Certifying the spin gap of a C₁₂H₈ hydrocarbon with three squares in the Hubbard model

The molecule is C₁₂H₈, with the SMILES C=CC1=CC2=C3C=C(C=C)C3=C12. Its 12 carbons, numbered in that order, have one π orbital each, and the 14 bonds are 1–2–…–10, 11–12, 3–12, 5–12, 6–11 and 8–11. The Hamiltonian is H = −t Σ hᵢⱼ + U Σ nᵢ↑nᵢ↓, where hᵢⱼ = Σσ (c†ᵢσ cⱼσ + h.c.) hops along a bond. Here t = 1 and U = 6, so energies are in units of t.

For 12 π electrons in this finite lattice model, E(S) is the lowest energy with total spin S. Which spin lies lowest, and by how much?

Bounds are rounded outwards (lower ones down, upper ones up). Gaps and ratios come from the rounded numbers.

The Hückel levels are ±2.687, ±1.928, ±1.336, ±0.937, ±0.574 and ±0.269, so 12 free electrons close a shell below a gap of 0.538. Atom by atom, the frontier orbitals are (0.40, 0.11, −0.37, −0.32, 0.28, 0.28, −0.32, −0.37, 0.11, 0.40, 0.12, 0.12) at −0.269 and (0.40, −0.11, −0.37, 0.32, 0.28, −0.28, −0.32, 0.37, 0.11, −0.40, 0.12, −0.12) at 0.269. Atoms 1, 3, 5, 7, 9 and 11 form one sublattice, against six in the other, so Lieb's theorem gives S = 0, but not the size of the gap. The table has the first four of the seven possible spins.

S | multiplets | free electrons | E(S) ≤ (Lanczos vector)
0 | 226,512 | −15.46 | −5.454
1 | 382,239 | −14.92 | −5.235
2 | 196,625 | −13.78 | −4.776
3 | 44,044 | −11.90 | −4.121

The trial states suggest Δ = E(1) − E(0) ≈ 0.219, but a positive lower bound on Δ needs a lower bound on E(1) above −5.454. We minimize ⟨H⟩ over moments for which ⟨A†B⟩ is a positive semidefinite matrix, and verify the dual solution in interval arithmetic. The sector enters as ⟨A†Z⟩ = 0 for Z = Σnᵢ − 12 and the total Sᶻ − S and S⁺, which annihilate a multiplet's top state. Moments are averaged over particle–hole conjugation and the symmetry (1↔10, 2↔9, 3↔8, 4↔7, 5↔6, 11↔12). Rung 0 draws A and B from 1, cᵢσ, nᵢ, nᵢ↑nᵢ↓, cᵢ↑cᵢ↓ and the spins Sᵢ, and each later rung adds a family, all together with adjoints, spin-rotated images and i ↔ j.

rung | added | moments | seconds | E(0) ≥ | E(1) ≥ | Δ ≥ | Δ ≤
0 | – | 171 and 294 | 0.2 | −15.461 | −14.924 | −9.470 | 10.226
1 | nᵢ↓cᵢ↑ on the 12 atoms | 222 and 396 | 0.2 | −6.855 | −6.533 | −1.079 | 1.620
2 | Sᶻᵢcⱼ↑ + S⁻ᵢcⱼ↓ on the 14 bonds | 448 and 875 | 1.3 | −6.030 | −5.825 | −0.371 | 0.795
3 | Sᶻᵢcₖ↑ + S⁻ᵢcₖ↓ on the 16 pairs i, k two bonds apart | 908 and 1828 | 6.6 | −5.758 | −5.588 | −0.134 | 0.523
4 | c†ᵢσ cⱼσ′ and cᵢσ cⱼσ′ on the 14 bonds | 1194 and 2431 | 19 | −5.756 | −5.584 | −0.130 | 0.521
5 | three-site density matrices, ρ ⪰ 0 on the 22 connected triples | 1469 and 3091 | 35 | −5.741 | −5.563 | −0.109 | 0.506
6 | Sᵢ×Sⱼ on the 14 bonds | 1570 and 3348 | 38 | −5.725 | −5.544 | −0.090 | 0.490
7 | nᵢcⱼ↑ on the 14 bonds | 2021 and 4279 | 73 | −5.711 | −5.526 | −0.072 | 0.476

No rung proves Δ > 0: the last leaves 0.291 between the bounds on E(1), which is 1.3 times the expected gap. The differences of each rung's two lower bounds, 0.322, 0.205, 0.170, 0.172, 0.178, 0.181 and 0.185 from rung 1 on, are only estimates. At rung 3, a rotation-invariant mixture with only ⟨S²⟩ ≥ 2 has 908 moments and gives E(1) ≥ −5.739, a loss of 0.151. Keeping Sᶻ = 1 but dropping the condition on S⁺ gives −5.589, a loss of 0.001.

Some uncertified moments at rung 7, beside the symmetry-averaged trial states', are:

moment | S = 0, optimum | S = 0, trial | S = 1, optimum | S = 1, trial
⟨Sᶻ₁⟩ | 0.000 | 0.000 | 0.166 | 0.186
⟨Sᶻ₂⟩ | 0.000 | 0.000 | −0.034 | −0.058
⟨Sᶻ₃⟩ | 0.000 | 0.000 | 0.099 | 0.135
⟨Sᶻ₄⟩ | 0.000 | 0.000 | 0.124 | 0.085
⟨Sᶻ₅⟩ | 0.000 | 0.000 | 0.068 | 0.085
⟨Sᶻ₁₁⟩ | 0.000 | 0.000 | 0.076 | 0.067
⟨h₁₂⟩ | 0.988 | 1.022 | 0.906 | 0.915
⟨h₂₃⟩ | 0.634 | 0.565 | 0.700 | 0.672
⟨h₃₄⟩ | 0.738 | 0.734 | 0.662 | 0.619
⟨h₃,₁₂⟩ | 0.659 | 0.622 | 0.642 | 0.577
⟨h₄₅⟩ | 0.734 | 0.678 | 0.740 | 0.737
⟨h₅₆⟩ | 0.737 | 0.685 | 0.671 | 0.588
⟨h₅,₁₂⟩ | 0.520 | 0.518 | 0.547 | 0.524
⟨h₁₁,₁₂⟩ | 0.809 | 0.719 | 0.750 | 0.723
electrons per orbital at −0.574 | 1.425 | 1.331 | 1.367 | 1.320
electrons per orbital at −0.269 | 1.237 | 1.210 | 1.149 | 1.110
electrons per orbital at 0.269 | 0.763 | 0.790 | 0.851 | 0.890
electrons per orbital at 0.574 | 0.575 | 0.669 | 0.633 | 0.680

For other values of U the first rungs give these lower bounds on Δ.

U | E(0) ≤ | E(1) ≤ | difference | rung 1 | rung 2 | rung 3 | rung 4
1 | −12.704 | −12.270 | 0.434 | 0.169 | 0.294 | 0.335 | 0.340
2 | −10.438 | −10.087 | 0.351 | −0.317 | 0.022 | 0.108 | 0.118
4 | −7.287 | −7.037 | 0.250 | −0.932 | −0.302 | −0.123 | −0.115
8 | −4.319 | −4.121 | 0.198 | −1.040 | −0.354 | −0.099 | −0.098
16 | −2.310 | −2.180 | 0.130 | −0.714 | −0.225 | −0.022 | −0.021